He₂³⁺ at a bond length of 1, lowest πg state: finding a lower bound with a short, complete proof

An electron moves around two fixed nuclei on the z axis: A, of charge 2, at z = −0.5, and B, of charge 2, at z = 0.5. Its distances are a from A and b from B. E is the lowest level with angular momentum 1 about the z axis that is odd in z. In atomic units, without the constant Coulomb energy between A and B,
  H = −∇²/2 + V, with V = −2/a − 2/b.
A large variational calculation gives a computed E, which guides the searches but is not used in the proofs. The task is to prove a lower bound without a basis set, and to find an upper bound.

Use the prolate spheroidal coordinates λ = a + b and μ = a − b, and let p = λ² − μ², so that λ ≥ 1, −1 ≤ μ ≤ 1 and V = −8λ/p. The lowest state is unique and has no nodes beyond those that its symmetry forces, so it is χ times a function of λ and μ that is even in μ, where χ = (x + iy)z. As ∇²χ = 0, ∇²(χf) = χΔf, where Δf = ∇²f + 2∇χ·∇f/χ. Then
  |∇λ|² = 4(λ² − 1)/p, |∇μ|² = 4(1 − μ²)/p, ∇λ·∇μ = 0, Δλ = 24λ/p − 8/(λp), Δμ = 8/(μp) − 24μ/p.

The local energy of φ = χ exp(−S) is
  W = Hφ/φ = V + ΔS/2 − |∇S|²/2.
For any state ψ of this form, integration by parts gives ⟨ψ|H − W|ψ⟩ = ∫|∇ψ − ψ∇φ/φ|²/2 ≥ 0, so E ≥ inf W (Barta's inequality). Here S must be finite inside the region. It may have cusps, but no kink across a surface, which would add a delta function to W. To be checked by hand, the proof must be short, so allow at most 25 terms in the numerator of W minus a constant, as one fraction in λ and μ. Limits are for ε → 0⁺. Proved bounds are rounded outwards, the window comes from the printed bounds, and its percentage is rounded up.

A beam search adds simple terms to S one at a time, within that limit, with constants sized from the variational calculation. At each step it keeps up to three forms of S, judged by their gap to the computed E and the length of the numerator, and in all it tries about 100. The steps below retrace the start of the winning form, and show in hindsight that all but the last fall short of the final bound. Each new term is compared with others that are picked afterwards, from those that do clearly worse, or from the best few of those that are too long for the search.

Start with S = αλ, for which
  W = −4α/(λp) − 2α²(λ² − 1)/p + 4(3α − 2)λ/p.
A search over simple configurations finds a few that bound inf W from above.
  At λ = 1 + ε, μ = 1 (at B), εW tends to C₁ = 4α − 4, which must not be negative.
  At λ = 1/ε + 1, μ = 0 (far away, in the midplane), W tends to W₁ = −2α².
So inf W ≤ W₁ + C₁ = −2α² + 4α − 4 = −2 − 2(α − 1)². Whatever the coefficients, that is at most −2.

Some candidates for a term βf, with all the coefficients optimized (computed):
  f | terms in the numerator | best β | inf W
  λ/(3 + λ) | 13 | 1.9 | −0.98
  1/λ | 7 | −0.57 | −0.95
  μ²/(1 + μ²) | 21 | −0.11 | −1.78
The winning form has f = 1/λ, for which Δf = −16/(λp), so that S = αλ + β/λ and
  W = 4β(λ² − 1)/(λ³p) + 4β/(λ³p) − 4(α + 3β)/(λp) + 4(3α − 2)λ/p − 2(α − β/λ²)²(λ² − 1)/p.
A search over simple configurations finds a few that bound inf W from above.
  At λ = 1 + ε, μ = 1 (at B), εW tends to C₁ = 4α − 4β − 4, which must not be negative.
  At λ = 3.5, μ = 1 (on the axis, 1.3 from B), W is W₁ = −2α² + 16αβ/49 − 32β²/2401 + 1144α/315 − 64β/315 − 112/45.
  At λ = 11, μ = 1 (on the axis, 5.0 from B), W is W₂ = −2α² + 4αβ/121 − 2β²/14641 + 181α/165 − β/165 − 11/15.
So inf W ≤ 11W₁/16 + 5W₂/16 + C₁/145 = −2α² + 5569αβ/23716 − 2588821β²/281224328 + 4609793α/1607760 − 271973β/1607760 − 41089/20880, which is concave. Whatever the coefficients, that is at most −0.94.

Some candidates for a term γf, with all the coefficients optimized (computed):
  f | terms in the numerator | best γ | inf W
  μ² | 8 | −0.033 | −0.912
  μ²/(1 + μ²) | 31 | −0.058 | −0.935
  ln(λ) | 8 | 0.099 | −0.941
  1/(3 + μ) + 1/(3 − μ) | 31 | −0.40 | −0.913
  λ² | 9 | no gain (meaning under about 1% of what is left to gain)
The winning form has f = μ², for which Δf = 8(3 − 7μ²)/p, so that S = αλ + β/λ + γμ².
The winning form has one more term, ln(λ), which raises inf W to about −0.90704 (computed). But no short proof is found beyond this step, so stop here.
This step's optimum has α ≈ 0.675, β ≈ −0.395 and γ ≈ −0.0326, and gives inf W ≈ −0.9118. To leave room to round the coefficients, aim for E ≥ −0.912. No short proof of that is found, so settle for E ≥ −0.914.

Round the coefficients to fractions one at a time, optimizing the rest again. Repeat with larger denominators, and keep the shortest proof found. With S = 0.675λ − 0.395/λ − 0.0325μ²,
  p(V + 0.914) = 0.914λ² − 8λ − 0.914μ²
  pΔS/2 = 0.46/λ + 8.1λ + 0.91μ² − 0.39
  p|∇S|²/2 = 2(0.395/λ² + 0.675)²(λ² − 1) + 0.00845μ²(1 − μ²)
The variables separate, as p(W + 0.914) = F + G with
  F = 0.46/λ + 0.1λ + 0.914λ² − 2(0.395/λ² + 0.675)²(λ² − 1)
  G = −0.39 − 0.01245μ² + 0.00845μ⁴
Numerically, F is lowest near λ = 2.96, at 0.410, and G near μ = 0.86, at −0.395. As p > 0, it is enough to prove F ≥ 0.4 and G ≥ −0.4.
Clearing the denominators of F,
  N = 20000λ⁴(F − 0.4) = 6241 + 15089λ² + 9200λ³ − 11105λ⁴ + 2000λ⁵ + 55λ⁶
Put λ = 1 + v, with v ≥ 0. Then
  N = 21480 + 23688v − 3116v² − 14120v³ − 280v⁴ + 2330v⁵ + 55v⁶
Rounding each coefficient down gives N ≥ 5Q, where
  Q = 4280 + 4720v − 624v² − 2840v³ − 56v⁴ + 466v⁵ + 11v⁶
    Its terms come closest to cancelling near v = 2, so try simple squares, including some that are small there, and choose among them by linear programming:
    = 50(3 + 8v)(4 − v²)² + 60(2 − v)²(7 + v³) + 200 + 156v² + 120v³ + 34v⁴ + 6v⁵ + 11v⁶
Clearing the denominators of G,
  M = 20000(0.4 + G) = 200 − 249μ² + 169μ⁴
Using the symmetry, take 0 ≤ μ ≤ 1. Then
  M = 200(1 − μ²)² + 151μ²(1 − μ²) + 120μ⁴
In the final forms, every term is a product of squares and of factors that are nonnegative in the allowed ranges, so W ≥ −0.914 everywhere, and E ≥ −0.914.

For an upper bound, try ψ = χP exp(−S), with S = αλ and P a polynomial. With the parameters optimized (computed), a constant polynomial gives −0.90624.
For one more term in it, seven candidates are tried. The best, and a few of those that do clearly worse, would give:
  μ²: −0.90633
  λ²: −0.90665
  μ⁴: −0.90632
  λμ²: −0.90632
Keep λ².

Take S = 4λ/5 and P = 62 + λ². By the variational principle E ≤ ⟨WP² + |∇P|²/2⟩/⟨P²⟩, where ⟨X⟩ is the mean of X with weight |χ|² exp(−2S). Here
  W = V + ΔS/2 − |∇S|²/2 = −8(10/λ − 4 − 5λ + 4λ²)/(25p)
  P² = 3844 + 124λ² + λ⁴
  |∇P|²/2 = 8(λ⁴ − λ²)/p
The volume element times |χ|² is proportional to λ²μ²(1 − μ²)(λ² − 1)(λ² − μ²), with μ from 0 to 1 and λ from 1 to ∞. Every integrand is then a polynomial times exp(−kλ), and the integrals Aₙ of λⁿ exp(−kλ) obey Aₙ = A₀ + nAₙ₋₁/k. This gives ⟨1/(λp)⟩ ≈ 0.02687, ⟨1/p⟩ ≈ 0.07796, ⟨λ/p⟩ ≈ 0.2637, ⟨λ²/p⟩ ≈ 1.033, ⟨λ³/p⟩ ≈ 4.639, ⟨λ²⟩ ≈ 23.12, ⟨λ⁴/p⟩ ≈ 23.57, ⟨λ⁵/p⟩ ≈ 134.0, ⟨λ⁴⟩ ≈ 833.4 and ⟨λ⁶/p⟩ ≈ 843.5.
With the exact means, ⟨P²⟩ ≈ 7544.92 and ⟨WP² + |∇P|²/2⟩ ≈ −6840.24, which proves E ≤ −0.90660.

Together, −0.914 ≤ E ≤ −0.90660, a window of 0.0074. The continuum for this symmetry starts at 0, so the state is bound, and the window is at most 0.82% of its binding energy.